Glauber dynamics of the Ising model with mixed couplings in a field on the anisotropic honeycomb lattice

Every site of the anisotropic honeycomb lattice (each site has 2 zigzag bonds and 1 vertical bond) has a spin + or −. A configuration's weight has a factor 3/2 per zigzag bond with equal spins, 1/6 per vertical bond with equal spins and 3 per +. At rate 1 each site is redrawn given the rest. Bound the generator's least nonzero decay rate Δ, for all large periodic systems whose sides are multiples of 6 cells.

All bounds and ranges are rounded outwards (lower limits down, upper ones up). The percentage width comes from the printed bounds.

Dobrushin's bound. A one-site difference between two coupled copies heals at rate 1. It spreads to a neighbour no faster than its influence, the total variation by which it changes that neighbour's law. So Δ ≥ 1 − Σ influence. Throughout, outside neighbours are treated as independent, even if shared or adjacent, which only adds cases. A site's law, as one neighbour (the partner) changes, with one row for each value of its odds:
other neighbours | odds +:− without the partner | P(+) if the partner is +, − | influence
zigzag bond:
zigzag +, vertical + | 3:4 | 9/17, 1/3 | 10/51
zigzag +, vertical − | 27:1 | 81/83, 18/19 | 45/1577
zigzag −, vertical + | 1:3 | 1/3, 2/11 | 5/33
zigzag −, vertical − | 12:1 | 18/19, 8/9 | 10/171
vertical bond:
zigzag ++ | 27:4 | 9/17, 81/83 | 630/1411
zigzag +− | 3:1 | 1/3, 18/19 | 35/57
zigzag −− | 4:3 | 2/11, 8/9 | 70/99
Here 1 − (2·10/51 + 1·70/99) is about −0.099, so it fails.

Pairs. Minus the generator is a sum H of projectors hₓ = 1 − (conditional average over site x), which commute unless adjacent, so H² ≥ H + Σ{h,h′} over bonds. Also {h,h′} ≥ −c(h + h′), with c the two sites' maximal correlation given the rest. The largest distinct values:
bond | their odds without each other | joint weights | c²
zigzag | 3:4, 3:4 | [[9,8], [8,16]] | 80²/(17·24·17·24) = 100/2601
vertical | 4:3, 4:3 | [[16,72], [72,9]] | 5040²/(88·81·88·81) = 4900/9801
So the largest c on each bond equals the largest influence, and this gains nothing on Dobrushin.

The coefficient of h may depend on the other sites, which h leaves alone. An exact check shows {h,h′} + ah + a′h′ ≥ 0 with these a, listed by the site's odds without its partner, for partner +, −:
zigzag bond: 3:4 → 0.244, 0.171; 27:1 → 0.094, 0.01; 12:1 → 0.06, 0.05; 1:3 → 0.175, 0.143
vertical bond: 27:4 → 0.434, 0.734; 3:1 → 0.577, 0.852; 4:3 → 0.637, 0.823
Over its bonds, a site's a add up to 2·0.244 + 0.434 = 0.922 amid zigzag ++, vertical +; 2·0.094 + 0.734 = 0.922 amid zigzag ++, vertical −; 0.171 + 0.175 + 0.577 = 0.923 amid zigzag +−, vertical +; 0.01 + 0.06 + 0.852 = 0.922 amid zigzag +−, vertical −; 2·0.143 + 0.637 = 0.923 amid zigzag −−, vertical +; 2·0.05 + 0.823 = 0.923 amid zigzag −−, vertical −. The largest possible sum is 0.923, so Δ ≥ 0.077.

Clusters. A semidefinite program shares the products in H² among the bonds and the connected sets of k sites, so that each set's Σb{h,h′} + Σah is ≥ 0 for every boundary. Then Δ ≥ 1 − Σa, summed over the sets that contain a site.
k | shapes | boundary cases | Δ ≥ (each a constant) | Δ ≥ (each a depends on the neighbours) | unknowns in the latter | seconds
2 | 2 | 16 | fails (≈ −0.099) | 0.0787 | 14 | 0.02
3 | 2 | 60 | 0.0313 | 0.146 | 55 | 0.09
4 | 5 | 187 | 0.115 | 0.161 | 132 | 2
5 | 8 | 698 | 0.130 | 0.167 | 345 | 53
Without the positive products of non-neighbours, k = 5 gives 0.109.

Upper bound. Δ ≤ ⟨H²⟩/⟨H⟩ for any test function. Take Σεₓuₓ, with u = 1, −1 on +, − and ε changing sign across vertical bonds only. With dₓ = hₓuₓ, the ratio is 1 + 2Σ_bonds Re(ε*ε′)⟨dd′⟩/Σ_sites |ε|²⟨d²⟩. Each average lies between its extremes over all boundary conditions of a surrounding patch:
patch | ⟨d²⟩ | ⟨dd′⟩ zigzag | ⟨dd′⟩ vertical | Δ ≤
6 sites (0.01 s) | 0.379 to 0.712 | −0.105 to −0.032 | 0.284 to 0.346 | 0.512
10 sites (0.01 s) | 0.471 to 0.694 | −0.101 to −0.041 | 0.296 to 0.339 | 0.456
14 sites (0.03 s) | 0.5 to 0.685 | −0.0957 to −0.0512 | 0.316 to 0.327 | 0.390
20 sites (1 s) | 0.548 to 0.627 | −0.087 to −0.0587 | 0.319 to 0.326 | 0.304
Per cell, the last is 1 + (−4·0.0587 − 2·0.319)/(2·0.627). So 0.167 ≤ Δ ≤ 0.304, a width of 45% of the upper bound.